One electron on the bare nuclei of C₅H₆ (SMILES C#CC1CC1)

The 11 nuclei of C₅H₆ are fixed by this idealized Z-matrix, in bohr and degrees:
C1
C2 C1 2.25
C3 C2 2.7 C1 180
C4 C3 2.85 C2 118.5
C5 C4 2.85 C3 60 C2 −108
H6 C1 2 C2 180
H7 C3 2.05 C2 115.5 C4 145
H8 C4 2.05 C3 119 C5 107
H9 C4 2.05 C3 117.5 C5 −108
H10 C5 2.05 C3 119 C4 −107
H11 C5 2.05 C3 117.5 C4 108
One nonrelativistic electron in ℝ³ has H = −½Δ − Σ Zᵢ/rᵢ in atomic units. We enclose the deepest levels of this ion, C₅H₆³⁵⁺.

Bounds are rounded outwards (lower ones down, upper ones up). Percentages come from the printed numbers.

Near a nucleus Z, the other 10 attract by Φ + U₁ + U₂ + …, where the multipole Uₗ has the angular mean square (Mₗrˡ)²/(2l+1), so M₁ is the field. Its 1s level should be near e = −Z²/2 − Φ. Distances are shown rounded, but all sums use them unrounded.
C1: Φ = 6/2.25 + 6/4.95 + 6/6.79 + 6/6.78 + 1/2 + 1/6.12 + 1/6.71 + 1/8.54 + 1/6.70 + 1/8.53 ≈ 6.843, so e ≈ −24.843. The fields, 1.2 from C2, 0.25 from H6, 0.24 from C3, 0.13 from C5 and 6 more, combine to M₁ = 1.51; M₂ = 0.741 and M₃ = 0.186.
C2: Φ = 6/2.25 + 6/2.7 + 6/4.77 + 6/4.76 + 1/4.25 + 1/4.03 + 2×1/5.16 + 2×1/6.46 ≈ 8.586, so e ≈ −26.586. The fields, 1.2 from C1, 0.82 from C3, 0.26 from C5, 0.26 from C4 and 6 more, combine to M₁ = 0.314; M₂ = 0.928 and M₃ = 0.118.
C3: Φ = 6/4.95 + 6/2.7 + 2×6/2.85 + 1/6.95 + 1/2.05 + 2×1/4.24 + 2×1/4.21 ≈ 9.223, so e ≈ −27.223. The fields, 0.82 from C2, 0.74 from C4, 0.74 from C5, 0.24 from C1 and 6 more, combine to M₁ = 1.01; M₂ = 0.404 and M₃ = 0.252.
C4: Φ = 6/6.79 + 6/4.77 + 2×6/2.85 + 1/8.68 + 1/4.19 + 2×1/2.05 + 1/4.21 + 1/4.22 ≈ 8.156, so e ≈ −26.156. The fields, 0.74 from C3, 0.74 from C5, 0.26 from C2, 0.24 from H8 and 6 more, combine to M₁ = 1.43; M₂ = 0.337 and M₃ = 0.192.
C5: Φ = 6/6.78 + 6/4.76 + 2×6/2.85 + 1/8.67 + 1/4.20 + 1/4.21 + 1/4.22 + 2×1/2.05 ≈ 8.158, so e ≈ −26.158. The fields, 0.74 from C3, 0.74 from C4, 0.26 from C2, 0.24 from H10 and 6 more, combine to M₁ = 1.43; M₂ = 0.336 and M₃ = 0.192.

Cutting space into disjoint balls and their exterior, with Neumann conditions, lowers every level. For a nucleus alone in a ball of radius d, the slopes of hydrogen's regular s and p solutions at Zd give floors, in units of Z²: C (d = 0.9) has its first two levels above −0.504×36 and −0.183×36; H (d = 0.6) has no level under −2.557. In C3's ball the others attract by at most Σ Z/(distance − 0.9) ≈ 6/4.05 + 6/1.8 + 2×6/1.95 + 1/6.05 + 1/1.15 + 2×1/3.34 + 2×1/3.31, which rounds up to 13.3. The exterior's potential is harmonic, so it is lowest on some ball's surface. For each ball, here are that attraction, the floors under its first two levels, and the floor under the potential on its surface.
ball | others | first | second | surface
C1 | 9.7 | −27.9 | −16.3 | −16.4
C2 | 12.4 | −30.6 | −19.0 | −19.1
C3 | 13.3 | −31.5 | −19.9 | −20.0
C4 | 11.5 | −29.7 | −18.1 | −18.2
C5 | 11.6 | −29.8 | −18.2 | −18.3
H7 (the worst H) | 11.4 | −14.0 | – | −13.1
So at most 5 levels lie under ρ = −20, set by C3's surface, and the ground energy is at least −31.5, against −648 for the united atom.

With that count, Temple's lower bound lies about σ²/(−20 − e) under the energy of a trial function with variance σ². A plain 1s has σ² ≈ M₁²/Z² + 9M₂²/2Z⁴ + 45M₃²/Z⁶. The factor 1 + Σ Uₗ(1/(lZ²) + r/((l+1)Z)), over l ≤ L, cancels those multipoles and gains about 9M₁²/4Z⁴ + 15M₂²/2Z⁶ + 525M₃²/8Z⁸.
C1: σ² ≈ 1.51²/36 + 0.741²/288 + 0.186²/1037 ≈ 0.065, and with every remainder bounded it is at most 0.066, costing 0.066/4.84 = 0.014. Polarizing gains 0.0040 + 8.8×10⁻⁵ + 1.4×10⁻⁶, and leaves σ² ≤ 0.0029, 0.00030, 0.00022 for L = 1, 2, 3.
C2: σ² ≈ 0.314²/36 + 0.928²/288 + 0.118²/1037 ≈ 0.0057, and with every remainder bounded it is at most 0.0059, costing 0.0059/6.59 = 0.00090. Polarizing gains 0.00017 + 0.00014 + 5.4×10⁻⁷, and leaves σ² ≤ 0.0032, 4.3×10⁻⁵, 3.0×10⁻⁵ for L = 1, 2, 3.
C3: σ² ≈ 1.01²/36 + 0.404²/288 + 0.252²/1037 ≈ 0.029, and with every remainder bounded it is at most 0.030, costing 0.030/7.22 = 0.0042. Polarizing gains 0.0018 + 2.6×10⁻⁵ + 2.5×10⁻⁶, and leaves σ² ≤ 0.00070, 0.00012, 3.4×10⁻⁵ for L = 1, 2, 3.
C4: σ² ≈ 1.43²/36 + 0.337²/288 + 0.192²/1037 ≈ 0.057, and with every remainder bounded it is at most 0.058, costing 0.058/6.16 = 0.0094. Polarizing gains 0.0036 + 1.8×10⁻⁵ + 1.4×10⁻⁶, and leaves σ² ≤ 0.00083, 0.00017, 0.00013 for L = 1, 2, 3.
C5: σ² ≈ 1.43²/36 + 0.336²/288 + 0.192²/1037 ≈ 0.057, and with every remainder bounded it is at most 0.058, costing 0.058/6.16 = 0.0094. Polarizing gains 0.0036 + 1.8×10⁻⁵ + 1.4×10⁻⁶, and leaves σ² ≤ 0.00083, 0.00017, 0.00013 for L = 1, 2, 3.

Lehmann's method treats the 5 functions together: if (H−λ)(H−ρ) is negative on the span of m of them, m levels lie between λ and ρ. Terms between sites are bounded by Cauchy–Schwarz. This and Ritz's upper bounds take 0.5 s of interval arithmetic. The table has each level's enclosure without polarization, its widths before rounding as L grows, and the best enclosure.
level | near | L=0 | widths at L=1, 2, 3 | best | width/Φ
1 | C3 | [−27.2273, −27.2232] | 0.0001, 2×10⁻⁵, 5×10⁻⁶ | [−27.224998, −27.224992] | 7×10⁻⁵%
2 | C2 | [−26.58724, −26.58633] | 0.0005, 1×10⁻⁵, 8×10⁻⁶ | [−26.586650, −26.586641] | 0.0001%
3 | C5 | [−26.1676, −26.1580] | 0.0003, 0.0002, 0.0002 | [−26.1619, −26.1616] | 0.004%
4 | C4 | [−26.1657, −26.1562] | 0.0003, 0.0002, 0.0002 | [−26.1599, −26.1597] | 0.002%
5 | C1 | [−24.857, −24.843] | 0.0006, 7×10⁻⁵, 5×10⁻⁵ | [−24.84741, −24.84735] | 0.0009%

Only the rounding of the Z-matrix makes Φ differ within {C4, C5}, which symmetry would make equivalent. The C levels spread over at least 2.37, from C3 up to C1. To more digits C1's e is in [−24.8432565, −24.8432564], so level 5 lies between 0.00409 and 0.00416 below it. The balls' −31.5 was 16% too low.